Classical spins with Dzyaloshinskii–Moriya and off-diagonal terms on the simple cubic lattice, with J₁, D₁ and Γ₂

The infinite simple cubic lattice consists of the integer points (x, y, z), with metric R² = x² + y² + z². Each site has a classical unit vector S in three dimensions, and each pair of class 1 has the energy J₁ S·S′ + D₁ n·(S×S′) and each pair of class 2 has the energy −Γ₂ n_αn_β(S_αS′_β + S_βS′_α). For the separation (x, y, z) from S to S′, n is the shortest integer vector along it, and α, β are the axes on which n is not zero.

class | R² | example | pairs per site
1 | 1 | (0,0,0) to (1,0,0) | 3
2 | 2 | (0,0,0) to (1,1,0) | 6

Bound the ground-state energy per site, E₀, for (J₁, D₁, Γ₂) = (−5, 1, −1), (4, −6, −1), (1, −4, −1) and (5, −5, −2).

Decimal bounds are rounded outwards (lower ones down, upper ones up). Gaps come from the printed bounds.

The Luttinger–Tisza method relaxes |S| = 1 on every site to ⟨|S|²⟩ = 1 on average. The energy is then a quadratic form in Fourier modes, so E₀ ≥ min λ(k), where λ is the lowest eigenvalue of Λ = ½ Σ M e^(ik·r), summed over the separations r, with M the matrix of a bond S·MS′. Here k·r = ux + vy + wz. The nonzero upper entries are
Λ(x,x) = Λ(y,y) = Λ(z,z) = J₁(cos u + cos v + cos w)
Λ(x,y) = D₁ i sin w + 2Γ₂ sin u sin v
Λ(x,z) = −D₁ i sin v + 2Γ₂ sin u sin w
Λ(y,z) = D₁ i sin u + 2Γ₂ sin v sin w

Symmetric points of the zone, with some exact eigenvalues, are:
k₁ = (0°, 0°, 0°): 3J₁ (×3)
k₂ = (180°, 0°, 0°): J₁ (×3)
k₃ = (180°, 180°, 0°): −J₁ (×3)
k₄ = (180°, 180°, 180°): −3J₁ (×3)

For (−5, 1, −1), the largest singular value of M is √26 in class 1 and 1 in class 2, so term by term E₀ ≥ −3·√26 − 6·1 ≥ −21.30.
In floating point, λ = −15, −5, 5, 15 at the symmetric points. The least found is −15.0990, at k = (11.3°, 0°, 0°). A grid of N steps along each reciprocal period misses at most B(2π/N)²/8, where B sums bounds on Λ's second derivatives in those phases. With B = 27, the grids N = 8, 64, 8192 (refined only where needed, in interval arithmetic) have the least λ = −15, −15.0990, −15.0990, and so prove E₀ ≥ −17.1, −15.132, −15.0991, in 0.4 s.
Parallel spins along (0,−1,0) have energies per site, coupling by coupling, of (−15, 0, 0) and E = −15. Coplanar spins at azimuth k·r on the site at r, with k = (0°, 0°, −11.3°), all at polar angle 90° (as whenever none is given), turning right-handedly about (0,0,1) and averaged over a common phase, have energies (−14.9031, −0.1959, 0) and E ≤ −15.0990. So −15.0991 ≤ E₀ ≤ −15.0990. Relative to the size of the upper bound, the gaps were 41% (terms) and 0.00066% (Luttinger–Tisza, all from the grid and rounding).

For (4, −6, −1), the largest singular value of M is √52 in class 1 and 1 in class 2, so term by term E₀ ≥ −3·√52 − 6·1 ≥ −27.64.
Here λ = 12, 4, −4, −12 at the symmetric points. The least found is −15.2111, at k = (180°, 180°, 123.7°). With B = 36, the grids N = 8, 64, 8192 have the least λ = −15.1777, −15.2111, −15.2111, and so prove E₀ ≥ −18.0, −15.255, −15.2112, in 3 s.
Coplanar spins, optimized in the 6-site cell with periods (1,1,0), (1,−1,0), (0,0,3) (directions not listed), have energies (−10.00000, −5.19615, 0) and E ≤ −15.1961. Coplanar spins with k = (180°, 180°, 123.7°), turning right-handedly about (0,0,1) and averaged over a common phase, have energies (−10.2194, −4.9917, 0) and E ≤ −15.2111. So −15.2112 ≤ E₀ ≤ −15.2111. The gaps were 82% (terms) and 0.00066% (Luttinger–Tisza, all from the grid and rounding).

For (1, −4, −1), the largest singular value of M is √17 in class 1 and 1 in class 2, so term by term E₀ ≥ −3·√17 − 6·1 ≥ −18.37.
Here λ = 3, 1, −1, −3 at the symmetric points. The least found is −6.2171, at k = (180°, 116.2°, 116.2°). With B = 21, the grids N = 8, 64, 8192 have the least λ = −6.0203, −6.2144, −6.21705, and so prove E₀ ≥ −7.7, −6.240, −6.2171, in 2 s. The eigenvector there is elliptical, with axis ratio 0.85.
Coplanar spins, optimized in the 6-site cell with periods (1,0,1), (0,2,0), (−1,0,2) (directions not listed), have energies (−1.99408, −4.86814, 0.67893) and E ≤ −6.1832. So −6.2171 ≤ E₀ ≤ −6.1832. The gaps were 197% (terms) and 0.55% (Luttinger–Tisza).

For (5, −5, −2), the largest singular value of M is √50 in class 1 and 2 in class 2, so term by term E₀ ≥ −3·√50 − 6·2 ≥ −33.22.
Here λ = 15, 5, −5, −15 at the symmetric points. The least found is −17.0711, at k = (180°, 180°, 135°). With B = 42, the grids N = 8, 64, 8192 each have the least λ = −17.07107, and so prove E₀ ≥ −20.4, −17.122, −17.0711, in 0.4 s.
Coplanar spins with k = (180°, 180°, 135°), turning right-handedly about (0,0,1) and averaged over a common phase, have energies (−13.5355, −3.5355, 0) and E ≤ −17.0710. So −17.0711 ≤ E₀ ≤ −17.0710. The gaps were 95% (terms) and 0.00059% (Luttinger–Tisza, all from the grid and rounding).